Density-matrix bounds for H₃GeNH as its Ge–H2 and Ge–H4 bonds stretch, (7e, 7o)

The model geometry is Cs, with these bond lengths in Å: Ge–N 1.87; N–H1 1.03; Ge–H2, Ge–H4 1.54; Ge–H3 1.54. Angles: H3–Ge–N 115°, H2–Ge–N 106°, H1–N–Ge 112°. Dihedrals: H2–Ge–N–H1 122°, H3–Ge–N–H1 0°. From there Ge–H2 and Ge–H4 are set to r = 1.3, 1.54, 1.8, 2.2, 2.6, 3.1 and 3.9 Å, the pieces moving rigidly. At each point H is the Coulomb Hamiltonian of 7 electrons in the 7 natural orbitals of a ²A″ CASSCF/cc-pVDZ solution, with 18 inner orbitals (14 a′, 4 a″) kept full. This finite model is defined by its integrals in double precision, and its lower bounds say nothing about the continuum.

Orbitals at 1.54 Å (Cs labels; main atomic weights):
1 (a′): σ(Ge–H2, Ge–H4); H2/H4 1s 43%, Ge 4p 23%, Ge 4s 18%
2 (a′): σ(N–H1); N 2p 49%, H1 1s 34%
3 (a″): σ(Ge–H2, Ge–H4); H2/H4 1s 56%, Ge 4p 42%
4 (a″): N 2p
5 (a′): σ*(Ge–H2, Ge–H4); H2/H4 1s 43%, Ge 4s 30%
6 (a′): σ*(N–H1); H1 1s 53%, N 2p 28%
7 (a″): σ*(Ge–H2, Ge–H4); Ge 4p 53%, H2/H4 1s 39%

E(r) is H's lowest doublet eigenvalue, in millihartree (mEh) from −2132.056 hartree. The correlation energy will mean its depth below Φ, the high-spin determinant of these orbitals with most weight in that state. How do the lower bounds hold up along this path, and what do they prove about its shape?

Energy bounds are rounded outwards (lower ones down, upper ones up). The gaps and percentages that follow come from the printed numbers.

⟨H⟩ is linear in the one- and two-electron density matrices (the moments), so its minimum under conditions that every state obeys is a lower bound, here certified in interval arithmetic. The minimizing moments are called the optimum. With annihilators a, occupations n = a†a and their total N, ⟨B†B⟩ ≥ 0 for any linear combination B of monomials aa (D), a†a† (Q) or a†a (G). For aaa (T1) or a†aa (T2), the three-electron terms cancel in ⟨B†B + BB†⟩ ≥ 0. With S_z = S = 1/2, the sum rules are ⟨X(N↑ − 4)⟩ = ⟨X(N↓ − 3)⟩ = ⟨XS₊⟩ = 0 for X = 1 or a†a.

Full CI gives the trial state Ψ (²A″), which is numerically exact, so the gaps below are the lower bounds' own slack.
r | natural occupations | weight of Φ | correlation energy | E ≤
1.3 Å | 1.99 1.99 1.98 1.00 0.02 0.01 0.01 | 0.98 | 42.8 | 10.044
1.54 Å | 1.98 1.98 1.98 1.00 0.03 0.02 0.02 | 0.97 | 49.1 | −48.922
1.8 Å | 1.98 1.96 1.95 1.00 0.05 0.03 0.02 | 0.95 | 60.2 | −25.103
2.2 Å | 1.98 1.91 1.88 1.00 0.13 0.08 0.02 | 0.88 | 87.2 | 53.896
2.6 Å | 1.98 1.79 1.74 1.00 0.31 0.16 0.02 | 0.74 | 137 | 119.849
3.1 Å | 1.98 1.70 1.42 1.00 0.62 0.25 0.02 | 0.48 | 239 | 157.361
3.9 Å | 1.98 1.75 1.12 1.00 0.88 0.24 0.02 | 0.37 | 301 | 165.296
At 3.1 Å and 3.9 Å, Φ is a poor reference. It may lie well above the Hartree–Fock determinant, which would make the relative gaps there look smaller.

Lower bounds, with each gap as a share of the correlation energy:
r | DQ | DQG | DQG+T1 | DQG+T1+T2
1.3 Å | −23.6 (79%) | 8.938 (2.6%) | 9.916 (0.30%) | 10.040 (0.0093%)
1.54 Å | −88.2 (80%) | −50.136 (2.5%) | −49.135 (0.43%) | −48.929 (0.014%)
1.8 Å | −148.1 (204%) | −26.722 (2.7%) | −25.435 (0.55%) | −25.119 (0.027%)
2.2 Å | −266 (367%) | 50.92 (3.4%) | 53.307 (0.68%) | 53.844 (0.060%)
2.6 Å | −302 (308%) | 114.04 (4.2%) | 118.789 (0.77%) | 119.696 (0.11%)
3.1 Å | −322 (201%) | 146.70 (4.5%) | 155.627 (0.73%) | 156.967 (0.16%)
3.9 Å | −320 (161%) | 156.46 (2.9%) | 164.121 (0.39%) | 165.005 (0.097%)
mean seconds | 0.3 | 0.4 | 0.8 | 6.4

Next is the DQG optimum, uncertified. An eigenvalue is the least value of a condition's mean square over B with coefficients of norm 1 (– if above −10⁻⁵). At 3.1 Å and 3.9 Å another doublet is so close that the optimum may resemble a mixture of states.
r | DQG gap | largest difference from Ψ's occupations | T1 eigenvalue | T2 eigenvalue | gap closed by T1
1.3 Å | 1.106 | 0.0014 | −0.0018 | −0.0032 | 88%
1.54 Å | 1.214 | 0.0016 | −0.0021 | −0.0039 | 82%
1.8 Å | 1.619 | 0.0021 | −0.0035 | −0.0058 | 79%
2.2 Å | 2.976 | 0.0055 | −0.0077 | −0.011 | 80%
2.6 Å | 5.809 | 0.019 | −0.022 | −0.031 | 82%
3.1 Å | 10.661 | 0.015 | −0.045 | −0.072 | 84%
3.9 Å | 8.836 | 0.029 | −0.052 | −0.078 | 87%

At 1.54 Å, Ψ has the leading weights |2221000⟩ 0.967, |1211101⟩ 0.0069, |2021020⟩ 0.0069 (digits are occupations of that point's natural orbitals, in order). The DQG optimum violates T1, for example on orbitals 3 [σ(Ge–H2, Ge–H4)] and 5, 7 [σ*(Ge–H2, Ge–H4)]. For B = a₇↑a₅↑a₃↑ (braces are anticommutators), {B†, B} = n₃↑n₅↑n₇↑ + (1−n₃↑)(1−n₅↑)(1−n₇↑) = 1 − n₃↑ − n₅↑ − n₇↑ + n₃↑n₅↑ + n₃↑n₇↑ + n₅↑n₇↑ has the mean 0.0003 in Ψ, but −0.0005 in that optimum. Alone, this inequality gives E ≥ −50.132, closing 0.3% of the gap.

That optimum also violates T2, for example on orbitals 1 [σ(Ge–H2, Ge–H4)], 2 [σ(N–H1)] and 3 [σ(Ge–H2, Ge–H4)]. Take B₁ = a†₃↑a₃↓a₂↓ and B₂ = a†₃↑a₃↓a₁↓.
rounded mean of | Ψ | DQG
{B₁†, B₁} = n₂↓(1−n₃↑)n₃↓ + (1−n₂↓)n₃↑(1−n₃↓) = n₃↑ − n₂↓n₃↑ + n₂↓n₃↓ − n₃↑n₃↓ | 0.0040 | 0.0028
{B₂†, B₂} = n₁↓(1−n₃↑)n₃↓ + (1−n₁↓)n₃↑(1−n₃↓) | 0.0009 | 0.0001
{B₁†, B₂} = [(1−n₃↑)n₃↓ − n₃↑(1−n₃↓)]a†₂↓a₁↓ = −(n₃↑ − n₃↓)a†₂↓a₁↓ | −0.0018 | −0.0015
In the last column the cross term's size exceeds the Cauchy–Schwarz limit √(0.0028×0.0001) = 0.0005. For B = B₁ + 2B₂, ⟨B†B + BB†⟩ = 0.0028 + 4×0.0001 − 4×0.0015 = −0.0028, against 0.0004 in Ψ. Alone, this 2×2 block gives E ≥ −50.134, closing 0.2% of the gap.

At 3.1 Å, where the DQG gap is largest in mEh, Ψ has the leading weights |2221000⟩ 0.476, |2211100⟩ 0.168, |2201200⟩ 0.130. The DQG optimum violates T2, for example on orbitals 2 [σ(Ge–H2, Ge–H4)], 4 [nonbonding] and 5, 6 [σ*(Ge–H2, Ge–H4)]. Take B₁ = a†₅↓a₆↑a₄↑ and B₂ = a†₅↓a₆↑a₂↑.
rounded mean of | Ψ | DQG
{B₁†, B₁} = n₄↑(1−n₅↓)n₆↑ + (1−n₄↑)n₅↓(1−n₆↑) = n₅↓ − n₄↑n₅↓ + n₄↑n₆↑ − n₅↓n₆↑ | 0.072 | 0.081
{B₂†, B₂} = n₂↑(1−n₅↓)n₆↑ + (1−n₂↑)n₅↓(1−n₆↑) | 0.034 | 0.007
{B₁†, B₂} = [(1−n₅↓)n₆↑ − n₅↓(1−n₆↑)]a†₄↑a₂↑ = −(n₅↓ − n₆↑)a†₄↑a₂↑ | −0.032 | −0.047
In the last column the cross term's size exceeds the Cauchy–Schwarz limit √(0.081×0.007) = 0.024. For B = B₁ + 2B₂, ⟨B†B + BB†⟩ = 0.081 + 4×0.007 − 4×0.047 = −0.079, against 0.080 in Ψ. Alone, this 2×2 block gives E ≥ 146.85, closing 1.4% of the gap.

That optimum also violates T1, for example on orbitals 2, 3 [σ(Ge–H2, Ge–H4)], 4 [nonbonding] and 5 [σ*(Ge–H2, Ge–H4)]. Take B₁ = a₅↑a₃↓a₂↓ and B₂ = a₅↑a₄↓a₃↓.
rounded mean of | Ψ | DQG
{B₁†, B₁} = n₂↓n₃↓n₅↑ + (1−n₂↓)(1−n₃↓)(1−n₅↑) = 1 − n₂↓ − n₃↓ − n₅↑ + n₂↓n₃↓ + n₂↓n₅↑ + n₃↓n₅↑ | 0.045 | 0.083
{B₂†, B₂} = n₃↓n₄↓n₅↑ + (1−n₃↓)(1−n₄↓)(1−n₅↑) | 0.037 | 0.022
{B₁†, B₂} = −[n₃↓n₅↑ − (1−n₃↓)(1−n₅↑)]a†₂↓a₄↓ = (1 − n₃↓ − n₅↑)a†₂↓a₄↓ | −0.026 | −0.056
In the last column the cross term's size exceeds the Cauchy–Schwarz limit √(0.083×0.022) = 0.043. For B = B₁ + 2B₂, ⟨B†B + BB†⟩ = 0.083 + 4×0.022 − 4×0.056 = −0.053, against 0.089 in Ψ. Alone, this 2×2 block gives E ≥ 146.74, closing 0.4% of the gap.

At 3.9 Å, Ψ has the leading weights |2221000⟩ 0.371, |2201200⟩ 0.263, |2211100⟩ 0.210. The DQG optimum violates T1, for example on orbitals 2 [mixed], 3 [σ(Ge–H2, Ge–H4)], 5 [σ*(Ge–H2, Ge–H4)] and 6 [mixed]. Take B₁ = a₅↓a₂↓a₂↑ and B₂ = a₆↓a₃↑a₂↓.
rounded mean of | Ψ | DQG
{B₁†, B₁} = n₂↑n₂↓n₅↓ + (1−n₂↑)(1−n₂↓)(1−n₅↓) = 1 − n₂↑ − n₂↓ − n₅↓ + n₂↑n₂↓ + n₂↑n₅↓ + n₂↓n₅↓ | 0.363 | 0.345
{B₂†, B₂} = n₂↓n₃↑n₆↓ + (1−n₂↓)(1−n₃↑)(1−n₆↓) | 0.028 | −0.003
{B₁†, B₂} = −[n₂↓ + (1−n₂↓)]a†₂↑a†₅↓a₆↓a₃↑ = −a†₂↑a†₅↓a₆↓a₃↑ | −0.090 | −0.077
The last column's −0.003 for B₂ is already impossible, and the cross term makes it worse. For B = B₁ + 3B₂, ⟨B†B + BB†⟩ = 0.345 − 9×0.003 − 6×0.077 = −0.144, against 0.075 in Ψ. Alone, this 2×2 block, the better of two tried, gives E ≥ 156.54, closing 0.9% of the gap.

One point's lower bound and another's upper bound enclose E(3.9 Å) − E(1.54 Å), which the trial energies put at 214.218.
conditions | at least | at most | width over that
DQG | 156.46 − (−48.922) = 205.382 | 165.296 − (−50.136) = 215.432 | 4.7%
DQG+T1 | 164.121 − (−48.922) = 213.043 | 165.296 − (−49.135) = 214.431 | 0.65%
DQG+T1+T2 | 165.005 − (−48.922) = 213.927 | 165.296 − (−48.929) = 214.225 | 0.14%
DQG proves that 1.54 Å is the lowest of these points in this orbital space, whereas DQ cannot rule out 1.8 Å, 2.2 Å, 2.6 Å, 3.1 Å or 3.9 Å.